From D towards DQG, one inequality at a time: HAlB with B–Al–H at 180°, (3e, 5o)

The model geometry is Cs, with these bond lengths in Å: Al–B 2.14; Al–H 1.62. Angle: H–Al–B 128°. From there the angle B–Al–H is set to 180°. H is the Coulomb Hamiltonian of 3 electrons in the 5 natural orbitals of a ²A″ CASSCF/cc-pVDZ solution, with 8 inner orbitals (7 a′, 1 a″) kept full. This finite model is defined by its integrals in double precision, and its lower bounds say nothing about the continuum.

Orbitals (Cs labels; main atomic weights; outer means beyond the valence shells):
1 (a′): on B; B 2s 66%, B 2p 26%
2 (a″): π(Al–B); Al 3p 52%, B 2p 46%
3 (a′): B 2pπ
4 (a″): π*(Al–B); B 2p 51%, Al 3p 38%, non-valence 11%
5 (a′): partly outer

The determinant Φ with occupations |21000⟩ and unpaired spins up lies at −266.9844 hartree. E is H's lowest doublet eigenvalue, in millihartree (mEh) from there, and −E will be called the correlation energy. Starting from the D lower bound, how much does each short violated inequality of type Q or G buy?

Energy bounds are rounded outwards (lower ones down, upper ones up). The gaps and percentages that follow come from the printed numbers.

⟨H⟩ is linear in the one- and two-electron density matrices (the moments), so its minimum under conditions that every state obeys is a lower bound, here certified in interval arithmetic. The minimizing moments are called the optimum. With annihilators a, occupations n = a†a and their total N, ⟨B†B⟩ ≥ 0 for any linear combination B of monomials aa (D), a†a† (Q) or a†a (G). With S_z = S = 1/2, the sum rules are ⟨X(N↑ − 2)⟩ = ⟨X(N↓ − 1)⟩ = ⟨XS₊⟩ = 0 for X = 1 or a†a.

Full CI (20 ²A″ functions) gives a state Ψ with the leading weights |21000⟩ 0.9256, |01200⟩ 0.0402, |01020⟩ 0.0116, |10011⟩ 0.0079, |01002⟩ 0.0076, |02010⟩ 0.0067 and occupations 1.859, 0.999, 0.081, 0.038, 0.023. Ψ proves E ≤ −44.823 and is numerically exact, so a lower bound's gap to that is its own slack. D gives E ≥ −101.4, a gap of 126% of the correlation energy, and DQG gives E ≥ −45.094 (0.60%, in 0.2 s). Each step below finds a few monomials that expose a violation in the last optimum, imposes the condition on all their combinations (a small block of its matrix), and minimizes again. Progress is given as a share of the way from D to DQG. Moments are uncertified, and those of the D optimum include the occupations 1.627, 1.139, 0.064, 0.073, 0.097.

Step 1. The optimum violates G on orbitals 1 [on B] and 2 [π(Al–B)]. For B = a†₁↑a₂↓, B†B = (1−n₁↑)n₂↓ = n₂↓ − n₁↑n₂↓ has the mean 0.007 in Ψ, but −0.125 in that optimum. Then E ≥ −99.2, up by 2.2, and 3.9% of the way.

Step 2. The optimum violates G on orbitals 1 [on B] and 2 [π(Al–B)]. Take B₁ = a†₂↑a₁↓ and B₂ = a†₁↑a₂↓.
rounded mean of | Ψ | after step 1
B₁†B₁ = n₁↓(1−n₂↑) = n₁↓ − n₁↓n₂↑ | 0.003 | 0.044
B₂†B₂ = (1−n₁↑)n₂↓ = n₂↓ − n₁↑n₂↓ | 0.007 | 0.000
B₁†B₂ = a†₁↓a₂↑a†₁↑a₂↓ = −a†₁↑a†₁↓a₂↓a₂↑ | 0.001 | 0.302
In the last column B₂ has a mean square of about zero, which by Cauchy–Schwarz leaves no room for such a cross term. For B = B₁ − B₂, ⟨B†B⟩ = 0.044 + 0.000 − 2×0.302 = −0.560, against 0.008 in Ψ. Then E ≥ −85.6, up by 13.6, and 28% of the way.

Step 3. The optimum violates G on orbitals 1 [on B], 2 [π(Al–B)] and 4 [π*(Al–B)]. Take B₁ = a†₂↑a₁↓ and B₂ = a†₁↑a₄↓.
rounded mean of | Ψ | after step 2
B₁†B₁ = n₁↓(1−n₂↑) = n₁↓ − n₁↓n₂↑ | 0.003 | 0.074
B₂†B₂ = (1−n₁↑)n₄↓ = n₄↓ − n₁↑n₄↓ | 0.012 | 0.030
B₁†B₂ = a†₁↓a₂↑a†₁↑a₄↓ = −a†₁↑a†₁↓a₄↓a₂↑ | 0.001 | 0.181
In the last column the cross term's size exceeds the Cauchy–Schwarz limit √(0.074×0.030) = 0.047. For B = B₁ − B₂, ⟨B†B⟩ = 0.074 + 0.030 − 2×0.181 = −0.258, against 0.013 in Ψ. Then E ≥ −80.7, up by 4.9, and 37% of the way.

Step 4. The optimum violates G on orbitals 1 [on B] and 3 [B 2pπ]. Take B₁ = a†₃↓a₁↓ and B₂ = a†₁↑a₃↑.
rounded mean of | Ψ | after step 3
B₁†B₁ = n₁↓(1−n₃↓) = n₁↓ − n₁↓n₃↓ | 0.929 | 0.822
B₂†B₂ = (1−n₁↑)n₃↑ = n₃↑ − n₁↑n₃↑ | 0.040 | 0.005
B₁†B₂ = a†₁↓a₃↓a†₁↑a₃↑ = a†₁↑a†₁↓a₃↓a₃↑ | −0.193 | −0.263
For B = B₁ + 3B₂, the last column gives ⟨B†B⟩ = 0.822 + 9×0.005 − 6×0.263 = −0.711, against 0.131 in Ψ. Then E ≥ −74.7, up by 6.0, and 47% of the way.

Step 5. The optimum violates G on orbitals 1 [on B], 2 [π(Al–B)] and 5 [partly outer]. Take B₁ = a†₂↑a₅↓ and B₂ = a†₂↑a₁↓.
rounded mean of | Ψ | after step 4
B₁†B₁ = (1−n₂↑)n₅↓ = n₅↓ − n₂↑n₅↓ | 0.005 | 0.014
B₂†B₂ = n₁↓(1−n₂↑) = n₁↓ − n₁↓n₂↑ | 0.003 | 0.008
B₁†B₂ = (1 − n₂↑)a†₅↓a₁↓ | −0.001 | 0.078
In the last column the cross term's size exceeds the Cauchy–Schwarz limit √(0.014×0.008) = 0.011. For B = B₁ − B₂, ⟨B†B⟩ = 0.014 + 0.008 − 2×0.078 = −0.134, against 0.010 in Ψ. Then E ≥ −72.1, up by 2.6, and 52% of the way.

Step 6. The optimum violates G on orbitals 1 [on B] and 3 [B 2pπ]. Take B₁ = a†₃↑a₁↓ and B₂ = a†₁↑a₃↓.
rounded mean of | Ψ | after step 5
B₁†B₁ = n₁↓(1−n₃↑) = n₁↓ − n₁↓n₃↑ | 0.929 | 0.854
B₂†B₂ = (1−n₁↑)n₃↓ = n₃↓ − n₁↑n₃↓ | 0.040 | 0.016
B₁†B₂ = a†₁↓a₃↑a†₁↑a₃↓ = −a†₁↑a†₁↓a₃↓a₃↑ | 0.193 | 0.185
For B = B₁ − 4B₂, the last column gives ⟨B†B⟩ = 0.854 + 16×0.016 − 8×0.185 = −0.370, against 0.025 in Ψ. Then E ≥ −70.0, up by 2.1, and 56% of the way.

Step 7. The optimum violates G on orbital 1 [on B]. For B = a†₁↑a₁↓, B†B = (1−n₁↑)n₁↓ = n₁↓ − n₁↑n₁↓ has the mean 0.003 in Ψ, but −0.017 in that optimum. Then E ≥ −69.6, up by 0.4, and 56% of the way.

Step 8. The optimum violates G on orbitals 1 [on B], 2 [π(Al–B)], 4 [π*(Al–B)] and 5 [partly outer]. Take B₁ = a†₅↑a₁↑, B₂ = a†₂↑a₄↑ and B₃ = a†₁↓a₅↓.
rounded mean of | Ψ | after step 7
B₁†B₁ = n₁↑(1−n₅↑) = n₁↑ − n₁↑n₅↑ | 0.930 | 0.923
B₂†B₂ = (1−n₂↑)n₄↑ = n₄↑ − n₂↑n₄↑ | 0.008 | 0.053
B₃†B₃ = (1−n₁↓)n₅↓ = n₅↓ − n₁↓n₅↓ | 0.012 | 0.030
B₁†B₂ = a†₁↑a₅↑a†₂↑a₄↑ = −a†₁↑a†₂↑a₅↑a₄↑ | 0.054 | 0.194
B₁†B₃ = a†₁↑a₅↑a†₁↓a₅↓ = a†₁↑a†₁↓a₅↓a₅↑ | −0.084 | −0.165
B₂†B₃ = a†₄↑a₂↑a†₁↓a₅↓ = −a†₁↓a†₄↑a₅↓a₂↑ | −0.005 | 0.002
For B = B₁ − 2B₂ + 2B₃, the last column gives ⟨B†B⟩ = 0.923 + 4×0.053 + 4×0.030 − 4×0.194 − 4×0.165 − 8×0.002 = −0.197, against 0.498 in Ψ. Then E ≥ −66.4, up by 3.2, and 62% of the way.

Step 9. The optimum violates G on orbitals 1 [on B], 2 [π(Al–B)] and 4 [π*(Al–B)]. Take B₁ = a†₁↑a₄↓ and B₂ = a†₁↑a₂↓.
rounded mean of | Ψ | after step 8
B₁†B₁ = (1−n₁↑)n₄↓ = n₄↓ − n₁↑n₄↓ | 0.012 | 0.009
B₂†B₂ = (1−n₁↑)n₂↓ = n₂↓ − n₁↑n₂↓ | 0.007 | 0.000
B₁†B₂ = (1 − n₁↑)a†₄↓a₂↓ | 0.009 | 0.025
In the last column B₂ has a mean square of about zero, which by Cauchy–Schwarz leaves no room for such a cross term. For B = B₁ − B₂, ⟨B†B⟩ = 0.009 + 0.000 − 2×0.025 = −0.041, against 0.001 in Ψ. Then E ≥ −64.7, up by 1.7, and 65% of the way.

Step 10. The optimum violates G on orbitals 1 [on B], 2 [π(Al–B)], 4 [π*(Al–B)] and 5 [partly outer]. Take B₁ = a†₄↑a₁↓, B₂ = a†₂↑a₅↓ and B₃ = a†₁↑a₂↓.
rounded mean of | Ψ | after step 9
B₁†B₁ = n₁↓(1−n₄↑) = n₁↓ − n₁↓n₄↑ | 0.926 | 0.857
B₂†B₂ = (1−n₂↑)n₅↓ = n₅↓ − n₂↑n₅↓ | 0.005 | 0.021
B₃†B₃ = (1−n₁↑)n₂↓ = n₂↓ − n₁↑n₂↓ | 0.007 | 0.003
B₁†B₂ = a†₁↓a₄↑a†₂↑a₅↓ = a†₁↓a†₂↑a₅↓a₄↑ | −0.065 | −0.150
B₁†B₃ = a†₁↓a₄↑a†₁↑a₂↓ = a†₁↑a†₁↓a₄↑a₂↓ | 0.079 | 0.098
B₂†B₃ = a†₅↓a₂↑a†₁↑a₂↓ = −a†₁↑a†₅↓a₂↓a₂↑ | −0.006 | 0.007
For B = B₁ + 3B₂ − 3B₃, the last column gives ⟨B†B⟩ = 0.857 + 9×0.021 + 9×0.003 − 6×0.150 − 6×0.098 − 18×0.007 = −0.541, against 0.278 in Ψ. Then E ≥ −63.6, up by 1.1, and 67% of the way.

Some later steps, taken in the same way:
step | type | the block's lowest eigenvalue | E ≥ | of the way | gap over −E
15 | G | −0.014 | −57.4 | 78% | 28%
20 | G | −0.010 | −54.2 | 84% | 21%
30 | G | −0.0016 | −52.5 | 87% | 17%
40 | G | −0.00027 | −52.1 | 88% | 16%

At step 10, withdrawing the block of step 1, 2, 3, 4, 5, 6, 7, 8, 9 or 10 would cost under 0.1, 3.8, 6.1, 0.3, 2.9, 5.0, 2.4, 4.5, 1.1 or 1.1 mEh. After step 40, the whole matrix still has an eigenvalue of −0.039 in G.